Certifying the spin gap of an acyclic C₈H₁₀ cation in the Hubbard model

The neutral parent is C₈H₁₀, with the SMILES [CH2]C=C(C=C)C([CH2])=C. Its eight carbons, numbered in that order, have one π orbital each, and the seven bonds are 1–2–3–4–5, 6–7, 3–6 and 6–8. The Hamiltonian is H = −t Σ hᵢⱼ + U Σ nᵢ↑nᵢ↓, where hᵢⱼ = Σσ (c†ᵢσ cⱼσ + h.c.) hops along a bond. Here t = 1 and U = 1, so energies are in units of t.

For seven π electrons in this finite lattice model, E(S) is the lowest energy with total spin S. Which spin lies lowest, and by how much?

Bounds are rounded outwards (lower ones down, upper ones up). Gaps and percentages come from the rounded numbers.

The Hückel levels are ±2.101, ±1.259, ±1 and 0 (twice), so seven free electrons leave an open shell, with one in the two orbitals at 0. That level is spanned by |1⟩ − |3⟩ + |5⟩ + |7⟩ and |1⟩ − |3⟩ + |5⟩ + |8⟩.

S | multiplets | free electrons | E(S) ≤ (numerical eigenvector)
1/2 | 2,352 | −8.72 | −7.439
3/2 | 1,344 | −7.72 | −6.625
5/2 | 216 | −5.46 | −4.854
7/2 | 8 | −2.10 | −2.101

The trial states suggest Δ = E(3/2) − E(1/2) ≈ 0.814, but a positive lower bound on Δ needs a lower bound on E(3/2) above −7.439. We minimize ⟨H⟩ over moments for which ⟨A†B⟩ is a positive semidefinite matrix, and verify the dual solution in interval arithmetic. The sector enters as ⟨A†Z⟩ = 0 for Z = Σnᵢ − 7 and the total Sᶻ − S and S⁺, which annihilate a multiplet's top state. Moments are averaged over the four permutations of the atoms that preserve H. Rung 0 draws A and B from 1, cᵢσ, nᵢ, nᵢ↑nᵢ↓, cᵢ↑cᵢ↓ and the spins Sᵢ, and each later rung adds a family, all together with adjoints, spin-rotated images and i ↔ j.

rung | added | moments | seconds | E(1/2) ≥ | E(3/2) ≥ | Δ ≥ | Δ ≤
0 | – | 188 and 188 | 0.4 | −8.721 | −7.721 | −0.282 | 2.096
1 | nᵢ↓cᵢ↑ on the 8 atoms | 266 and 266 | 0.4 | −7.561 | −6.753 | 0.686 | 0.936
2 | Sᶻᵢcⱼ↑ + S⁻ᵢcⱼ↓ on the 7 bonds | 481 and 481 | 1.0 | −7.493 | −6.663 | 0.776 | 0.868
3 | Sᶻᵢcₖ↑ + S⁻ᵢcₖ↓ on the 8 pairs i, k two bonds apart | 857 and 857 | 3.8 | −7.464 | −6.653 | 0.786 | 0.839
4 | c†ᵢσ cⱼσ′ and cᵢσ cⱼσ′ on the 7 bonds | 1078 and 1078 | 6.0 | −7.460 | −6.649 | 0.790 | 0.835
5 | c†ⱼ↓cᵢ↑cᵢ↓ on the 7 bonds | 1414 and 1414 | 10 | −7.451 | −6.635 | 0.804 | 0.826
6 | nᵢcⱼ↑ on the 7 bonds | 1832 and 1832 | 19 | −7.446 | −6.630 | 0.809 | 0.821

Rung 1 is the first to prove Δ > 0, and the last bracket is 1.5% as wide as the expected gap. For the other spins, rung 0 without the condition on S⁺ gives E(S) ≥ −5.462 for all S ≥ 5/2. So the ground state is a doublet, and these bounds put every other spin at least 0.809 higher. Here the sectors are small enough for verified Cholesky factorizations of H − E. With the numerical eigenvectors they give −7.4391 ≤ E(1/2) ≤ −7.4390 and −6.6253 ≤ E(3/2) ≤ −6.6252, so 0.8137 ≤ Δ ≤ 0.8139. The differences of each rung's two lower bounds, 0.808, 0.830, 0.811, 0.811, 0.816 and 0.816 from rung 1 on, are only estimates. At rung 6, a rotation-invariant mixture with only ⟨S²⟩ ≥ 15/4 has 857 moments and gives E(3/2) ≥ −7.243, a loss of 0.613. Keeping Sᶻ = 3/2 but dropping the condition on S⁺ gives −6.630, with no loss at these digits.

Some uncertified moments at rung 6, beside the symmetry-averaged trial states', are:

moment | S = 1/2, optimum | S = 1/2, trial | S = 3/2, optimum | S = 3/2, trial
⟨Sᶻ₁⟩ | −0.003 | −0.007 | 0.286 | 0.286
⟨Sᶻ₂⟩ | −0.001 | −0.001 | 0.111 | 0.111
⟨Sᶻ₃⟩ | 0.006 | −0.0001 | 0.136 | 0.136
⟨Sᶻ₆⟩ | −0.028 | −0.029 | −0.040 | −0.042
⟨Sᶻ₇⟩ | 0.265 | 0.273 | 0.306 | 0.306
⟨h₁₂⟩ | 1.604 | 1.611 | 1.096 | 1.097
⟨h₂₃⟩ | 1.026 | 1.022 | 1.055 | 1.055
⟨h₃₆⟩ | 0.850 | 0.845 | 0.826 | 0.822
⟨h₆₇⟩ | 1.226 | 1.229 | 1.238 | 1.242
electrons per orbital at −1.259 | 1.966 | 1.970 | 1.969 | 1.975
electrons per orbital at −1.000 | 1.967 | 1.970 | 1.005 | 1.001
electrons per orbital at 0.000 | 0.518 | 0.514 | 0.996 | 0.997
electrons per orbital at 1.000 | 0.018 | 0.019 | 0.016 | 0.014
electrons per orbital at 1.259 | 0.015 | 0.017 | 0.019 | 0.019

For other values of U the first rungs give these lower bounds on Δ.

U | E(1/2) ≤ | E(3/2) ≤ | difference | rung 1 | rung 2 | rung 3 | rung 4 | rung 5 | rung 6
2 | −6.445 | −5.751 | 0.694 | 0.289 | 0.567 | 0.597 | 0.616 | 0.657 | 0.673
4 | −5.115 | −4.581 | 0.534 | −0.267 | 0.229 | 0.300 | 0.337 | 0.418 | 0.470
8 | −3.858 | −3.513 | 0.345 | −0.799 | −0.087 | 0.006 | 0.048 | 0.116 | 0.226
16 | −3.024 | −2.832 | 0.192 | −1.113 | −0.286 | −0.187 | −0.158 | −0.092 | 0.094